Rabi-coupled bosons on the chain with third neighbours at filling 1/2

Each site of the infinite chain with third neighbours (short bonds join i to i + 1, and long bonds i to i + 3) holds any number of bosons a and b, with n = n_a + n_b. A site has 2 short bonds and 2 long bonds.
H = −Σ_short K_ij − ½ Σ_long K_ij + Σ u_i, with K_ij = a_i†a_j + b_i†b_j + h.c. and u = 5n_a(n_a − 1) + 5n_b(n_b − 1) + 30n_a n_b − (2/3)(a†b + b†a).
Bound e, the lowest energy per site at mean density ⟨n⟩ = 1/2.

Bounds and percentage ranges are rounded outwards (lower ends down, upper ends up), and the tail's coefficients down. Gaps and other percentages come from the printed numbers.

Anderson's bound writes H as a sum of overlapping cluster Hamiltonians h, each at least its lowest level. Single bonds need no chemical potential here. Each h conserves N = Σ n, so small N can be diagonalized (levels at or near the minimum are rounded down, to certified floors). For the tail of large N, h is bounded by a sum of one-site floors, since ±K_ij ≤ n_i + n_j, and minimizing over the composition, with a†b + b†a ≤ n, gives u ≥ 5n² − (17/3)n.
A short bond has h = −K₁₂ + (1/3)(u₁ + u₂). On |b, b⟩, |a, b⟩, |a, a⟩, |b², 0⟩, |ab, 0⟩, |a², 0⟩ (symmetrized) it is [0, −(2/9)√2, 0, −2, 0, 0; −(2/9)√2, 0, −(2/9)√2, 0, −2, 0; 0, −(2/9)√2, 0, 0, 0, −2; −2, 0, 0, 10/3, −(2/9)√2, 0; 0, −2, 0, −(2/9)√2, 10, −(2/9)√2; 0, 0, −2, 0, −(2/9)√2, 10/3]. For N = 0…2 the lowest levels are 0, −1.2223, −1.174. For whole n the floor is (5/3)n² − (26/9)n ≥ 2n − 29/9 on each end, so h ≥ 2N − 58/9, which is at least −0.4445 from N = 3 on.
A long bond has 1/2 times the h of a short bond.
So e ≥ −1.2223 − 0.6112 ≥ −1.834.

For the star of bonds around a site, let h be 0.53u + 0.76n at the centre, plus the mean of 0.31u + 0.47n − K over its 2 short neighbours, plus the mean of 0.16u + 0.21n − 0.5K over its 2 long neighbours. For N = 0…7 the lowest levels are 0, −0.544, −0.697, −0.6973, −0.546, −0.041, 0.808, 1.812. For whole n the floor is 2.65n² − 3.7434n ≥ n − 2.0934 on the centre, 0.775n² − (343/300)n ≥ n − 821/600 on each of 2 tips and 0.4n² − (359/600)n ≥ n − 479/300 on each of 2 tips, so h ≥ N − 8.0234, which is at least −0.0234 from N = 8 on. The stars add up to H with u replaced by u + 1.44n, so e ≥ −0.72 − 0.6973 ≥ −1.418.

Trial states bound e from above. The best Gutzwiller product of one-site states that was found has probabilities P(0), P(1), … ≈ 0.510, 0.480, 0.010, <0.001, … with |⟨a⟩| = 0.42 and |⟨b⟩| = 0.42. From its unrounded amplitudes, on-site energy −0.1947 and hopping −1.035 give e ≤ −1.229. Products of clusters of 2 sites, holding 1/2 of the short bonds, give −1.256. Matrix-product states of bond dimension 2, 4, 8 and 12 give −1.305, −1.320, −1.325 and −1.325.

In the table, a cluster's bonds first have equal weights within a class, each with its share of its ends. Then each u, n and bond gets its own weight. The chemical potential is optimized for every entry. Sectors up to the listed N are certified one by one, on symmetric states, which hold the lowest level by Perron–Frobenius. Gaps from the reweighted bounds to −1.325 are relative to T = 1.12, the size of the hopping energy in the matrix-product state.
clusters | sites | N ≤ | states in the largest sector | e ≥ (equal) | e ≥ (reweighted) | gap | seconds
bonds | 2, 2 | 18 | 670 | −1.834 | −1.834 | 45% | 0.7
pairs of adjacent bonds of one class | 3, 3 | 5 | 136 | −1.517 | −1.517 | 17% | 0.2
4-rings | 4, 4 | 6 | 868 | −1.511 | −1.510 | 17% | 0.4
4 consecutive sites | 4 | 6 | 868 | −1.513 | −1.510 | 17% | 0.3
stars | 5 | 8 | 7462 | −1.419 | −1.418 | 8.3% | 2
5 consecutive sites | 5 | 8 | 12246 | −1.414 | −1.414 | 7.9% | 2
6 consecutive sites | 6 | 9 | 83980 | −1.417 | −1.410 | 7.6% | 24

Once averaged over the lattice's symmetries, a state has the same ⟨n⟩, ⟨u⟩ and ⟨K⟩ throughout each class, and reweighting exploits that. The optimum of the equally weighted 6 consecutive sites has these uncertified averages:
part | averages | its best share of the class's u or K
α: 2 sites of degree 2 | ⟨n⟩ = 0.50, ⟨u⟩ = −0.232 | 0.15
β: 2 sites of degree 3 | ⟨n⟩ = 0.50, ⟨u⟩ = −0.217 | 0.43
γ: 2 sites of degree 3 | ⟨n⟩ = 0.50, ⟨u⟩ = −0.216 | 0.42
2 short bonds α–β | ⟨K⟩ = 0.83 | 0.25
2 long bonds α–γ | ⟨K⟩ = 0.80 | 0.50
2 short bonds β–γ | ⟨K⟩ = 0.78 | 0.50
1 long bond β–β | ⟨K⟩ = 0.75 | 0.50
1 short bond γ–γ | ⟨K⟩ = 0.79 | 0.25
After reweighting, ⟨u⟩ = −0.216 on sites, ⟨K⟩ = 0.80 on short bonds and ⟨K⟩ = 0.80 on long bonds. Leaving the weights of n, of u or of the bonds unoptimized gives −1.412, −1.413 or −1.417. With all weights free, also making equivalent sites agree on every P(n) up to n = 4 adds nothing visible. At the reweighted optimum (−1.410) the 6-site cluster has N = 3, and P(n) ≈ 0.509, 0.483, 0.008, <0.001, … on a site of degree 3, against 0.509, 0.482, 0.009, <0.001, … in the matrix-product state. Thus −1.410 ≤ e ≤ −1.325, and the Gutzwiller bound is too high by 8.5% to 17% of T.

With the hopping scaled by s, using reweighted 5 consecutive sites:
s | e ≥ | Gutzwiller e ≤
1/4 | −0.578 | −0.529
1/2 | −0.841 | −0.745
3/4 | −1.120 | −0.978
5/4 | −1.720 | −1.495
3/2 | −2.036 | −1.774
2 | −2.694 | −2.378
As e is concave in s, the true hopping energy at s = 1 is at least (−2.694 + 1.325)/1 = −1.369 and at most (−1.325 + 0.578)/0.75 = −0.996.